Order of two Bloch levels at Z in a tetragonal lattice with space group P4₂/mmc

A particle in the infinite continuum has H = −∇² + V, with

V = −0.3 C₁ + 0.4 C₂ − 0.2 C₃
C₁ = cos x + cos y
C₂ = cos x cos y
C₃ = cos 2x cos z − cos 2y cos z

The coordinates are the phases bᵢ·r of the cell's reciprocal basis, so ∇² = ∂x² + ∂y² + 1.5∂z², with energies in units of ħ²b₁²/2m. Reciprocal vectors G = (h, j, l) have integer entries, and |G|² = h² + j² + 1.5l².

At Bloch vector k = (0, 0, 1/2), sector A is even under (x, y, z) → (−x, y, z), and odd under (x, −y, z) and (x, y, −z). Sector B is even under (x, −y, z), and odd under (−x, y, z) and (x, y, −z). Bound their lowest levels, E_A and E_B, and Δ = E_B − E_A.

Bounds are rounded outwards (lower ones down, upper ones up). Percentages and bounds on Δ come from the printed numbers.

Term by term V ≥ −(0.3×2 + 0.4×1 + 0.2×2) = −1.4, and subdividing the cell proves V ≥ v = −0.707.

Sector A has symmetrized waves of kinetic energy 1.375, 2.375, 4.375, …, of which 15 are needed.

function | kinetic energy t | mean square
f₁ = sin y sin(z/2) | 1.375 | 1/4
f₂ = cos x sin y sin(z/2) | 2.375 | 1/8
f₃ = sin 2y sin(z/2) | 4.375 | 1/4
f₄ = sin y sin(3z/2) | 4.375 | 1/4
f₅ = cos 2x sin y sin(z/2) | 5.375 | 1/8
f₆ = cos x sin 2y sin(z/2) | 5.375 | 1/8
f₇ = cos x sin y sin(3z/2) | 5.375 | 1/8
f₈ = cos 2x sin 2y sin(z/2) | 8.375 | 1/8
f₉ = cos 2x sin y sin(3z/2) | 8.375 | 1/8
f₁₀ = sin 3y sin(z/2) | 9.375 | 1/4
f₁₁ = cos 3x sin y sin(z/2) | 10.375 | 1/8
f₁₂ = cos x sin 3y sin(z/2) | 10.375 | 1/8
f₁₃ = sin 3y sin(3z/2) | 12.375 | 1/4
f₁₄ = cos 3x sin y sin(3z/2) | 13.375 | 1/8
f₁₅ = cos x sin 3y sin(3z/2) | 13.375 | 1/8

C₁f₁ = f₂ + (1/2) f₃
C₂f₁ = (1/2) f₆
C₃f₁ = −(1/4) f₁ + (1/4) f₄ − (1/2) f₅ + (1/2) f₉ + (1/4) f₁₀ − (1/4) f₁₃
Vf₁ = 0.05 f₁ − 0.3 f₂ − 0.15 f₃ − 0.05 f₄ + 0.1 f₅ + 0.2 f₆ − 0.1 f₉ − 0.05 f₁₀ + 0.05 f₁₃
C₁f₂ = (1/2) f₁ + (1/2) f₅ + (1/2) f₆
C₂f₂ = (1/4) f₃ + (1/4) f₈
C₃f₂ = −(1/2) f₂ + (1/2) f₇ − (1/4) f₁₁ + (1/4) f₁₂ + (1/4) f₁₄ − (1/4) f₁₅
Vf₂ = −0.15 f₁ + 0.1 f₂ + 0.1 f₃ − 0.15 f₅ − 0.15 f₆ − 0.1 f₇ + 0.1 f₈ + 0.05 f₁₁ − 0.05 f₁₂ − 0.05 f₁₄ + 0.05 f₁₅

So f₁ has energy θ = 1.375 + 0.05 = 1.425, and squared couplings (after normalization) w₂ = 0.3²/2 = 0.045, w₃ = 0.15² = 0.0225, w₄ = 0.05² = 0.0025, w₅ = 0.1²/2 = 0.005, w₆ = 0.2²/2 = 0.02, w₉ = 0.1²/2 = 0.005, w₁₀ = 0.05² = 0.0025 and w₁₃ = 0.05² = 0.0025. Orthogonal to f₁ and f₂, H ≥ t + v ≥ 4.375 − 0.707 = 3.668. So E = 1.37 is a lower bound if the Schur complement of H − E on f₁ and f₂ is nonnegative. Each other function lowers that by at most the product of its couplings over t + v − E, which leaves 1/4 × [[a, b], [b, c]], with
a = 0.055 − 0.025/2.298 − 0.025/3.298 − 0.005/6.298 − 0.0025/7.298 − 0.0025/10.298 ≥ 0.0351
c = 0.5525 − 0.01/2.298 − 0.0275/3.298 − 0.005/6.298 − 0.0025/8.298 − 0.0025/11.298 ≥ 0.5384
|b| = |−0.15 + 0.015/2.298 + 0.0225/3.298| ≤ 0.1367
As a > 0 and ac ≥ b², E_A ≥ 1.37. From above, f₁ + u f₂ has energy (1.425 − 0.3 u + 1.2375 u²)/(1 + 0.5 u²), and u = 0.27 gives E_A ≤ 1.384.

Sector B starts at t = 1.375, 2.375, 4.375, …, of which 15 are needed.

function | t | mean square
g₁ = sin x sin(z/2) | 1.375 | 1/4
g₂ = sin x cos y sin(z/2) | 2.375 | 1/8
g₃ = sin 2x sin(z/2) | 4.375 | 1/4
g₄ = sin x sin(3z/2) | 4.375 | 1/4
g₅ = sin 2x cos y sin(z/2) | 5.375 | 1/8
g₆ = sin x cos 2y sin(z/2) | 5.375 | 1/8
g₇ = sin x cos y sin(3z/2) | 5.375 | 1/8
g₈ = sin 2x cos 2y sin(z/2) | 8.375 | 1/8
g₉ = sin x cos 2y sin(3z/2) | 8.375 | 1/8
g₁₀ = sin 3x sin(z/2) | 9.375 | 1/4
g₁₁ = sin 3x cos y sin(z/2) | 10.375 | 1/8
g₁₂ = sin x cos 3y sin(z/2) | 10.375 | 1/8
g₁₃ = sin 3x sin(3z/2) | 12.375 | 1/4
g₁₄ = sin 3x cos y sin(3z/2) | 13.375 | 1/8
g₁₅ = sin x cos 3y sin(3z/2) | 13.375 | 1/8

C₁g₁ = g₂ + (1/2) g₃
C₂g₁ = (1/2) g₅
C₃g₁ = (1/4) g₁ − (1/4) g₄ + (1/2) g₆ − (1/2) g₉ − (1/4) g₁₀ + (1/4) g₁₃
Vg₁ = −0.05 g₁ − 0.3 g₂ − 0.15 g₃ + 0.05 g₄ + 0.2 g₅ − 0.1 g₆ + 0.1 g₉ + 0.05 g₁₀ − 0.05 g₁₃
C₁g₂ = (1/2) g₁ + (1/2) g₅ + (1/2) g₆
C₂g₂ = (1/4) g₃ + (1/4) g₈
C₃g₂ = (1/2) g₂ − (1/2) g₇ − (1/4) g₁₁ + (1/4) g₁₂ + (1/4) g₁₄ − (1/4) g₁₅
Vg₂ = −0.15 g₁ − 0.1 g₂ + 0.1 g₃ − 0.15 g₅ − 0.15 g₆ + 0.1 g₇ + 0.1 g₈ + 0.05 g₁₁ − 0.05 g₁₂ − 0.05 g₁₄ + 0.05 g₁₅

Here θ = 1.375 − 0.05 = 1.325, and w₂ = 0.3²/2 = 0.045, w₃ = 0.15² = 0.0225, w₄ = 0.05² = 0.0025, w₅ = 0.2²/2 = 0.02, w₆ = 0.1²/2 = 0.005, w₉ = 0.1²/2 = 0.005, w₁₀ = 0.05² = 0.0025 and w₁₃ = 0.05² = 0.0025. Keeping g₁ and g₂, with E = 1.264 below 4.375 − 0.707:
a = 0.061 − 0.025/2.404 − 0.025/3.404 − 0.005/6.404 − 0.0025/7.404 − 0.0025/10.404 ≥ 0.0418
c = 0.5055 − 0.01/2.404 − 0.0275/3.404 − 0.005/6.404 − 0.0025/8.404 − 0.0025/11.404 ≥ 0.4919
|b| = |−0.15 + 0.015/2.404 + 0.0075/3.404| ≤ 0.1416
As a > 0 and ac ≥ b², E_B ≥ 1.264. From above, g₁ + u g₂ has energy (1.325 − 0.3 u + 1.1375 u²)/(1 + 0.5 u²), and u = 0.3 gives E_B ≤ 1.280.

So far −0.12 ≤ Δ ≤ −0.09, which already puts B lower. Now let P project on a sector's n functions of least kinetic energy, listed above or not. Ritz's upper bound ignores the rest. Schur's lower bound keeps the couplings to them, but lowers V to −0.707 among them. Aronszajn's lowers W = V + 0.707 ≥ 0 to WP(PWP)⁻¹PW, and also bounds the second level, which Temple's inequality needs.

sector | n | Ritz (upper) | Schur | Aronszajn | Temple | (upper − best lower)/splitting | time
A | 1 | 1.43 | 1.28 | 1.30 | 1.16 | 123% | 5 ms
A | 4 | 1.3781 | 1.3727 | 1.3727 | 1.3565 | 5.1% | 5 ms
A | 11 | 1.37419 | 1.37346 | 1.37346 | 1.36870 | 0.69% | 6 ms
A | 25 | 1.3735216 | 1.3735194 | 1.3735194 | 1.3734920 | 0.0021% | 8 ms
B | 1 | 1.33 | 1.20 | 1.22 | 1.11 | 104% | 4 ms
B | 4 | 1.2746 | 1.2670 | 1.2672 | 1.2441 | 7.0% | 5 ms
B | 11 | 1.26855 | 1.26799 | 1.26799 | 1.26372 | 0.53% | 5 ms
B | 25 | 1.2680311 | 1.2680290 | 1.2680290 | 1.2679991 | 0.0020% | 7 ms

Hence −0.1054926 ≤ Δ ≤ −0.1054883, and B is lower. Among all the levels at this k (uncertified), E_A is shared by bands 7 and 8 and E_B is shared by bands 5 and 6.

First-order perturbation theory gives Δ = −0.1. Second order gives 1.425 − 0.045/1 − 0.025/3 − 0.025/4 − 0.005/7 − 0.0025/8 − 0.0025/11 ≈ 1.36416 for A, which is provably too low, by about 8.9% of |Δ|. For B it gives 1.325 − 0.045/1 − 0.025/3 − 0.025/4 − 0.005/7 − 0.0025/8 − 0.0025/11 ≈ 1.26416, which is provably too low, by about 3.7% of |Δ|.

Against E_B ≈ 1.2680291 (from a more precise calculation), at n = 11 the Ritz value, 1.2685428, is 0.0005137 too high and the Schur bound, 1.2679956, is 0.0000335 too low. The omitted part of the state has mean kinetic energy 11 and mean potential −0.15 (uncertified), where the bound assumes −0.707. Giving every omitted function the least of their kinetic energies, 9.375, makes the Schur bound 1.2678792, which multiplies its error by 4.5. Using the floor −1.4 instead makes the Schur bound 1.2679483, which multiplies its error by 2.4.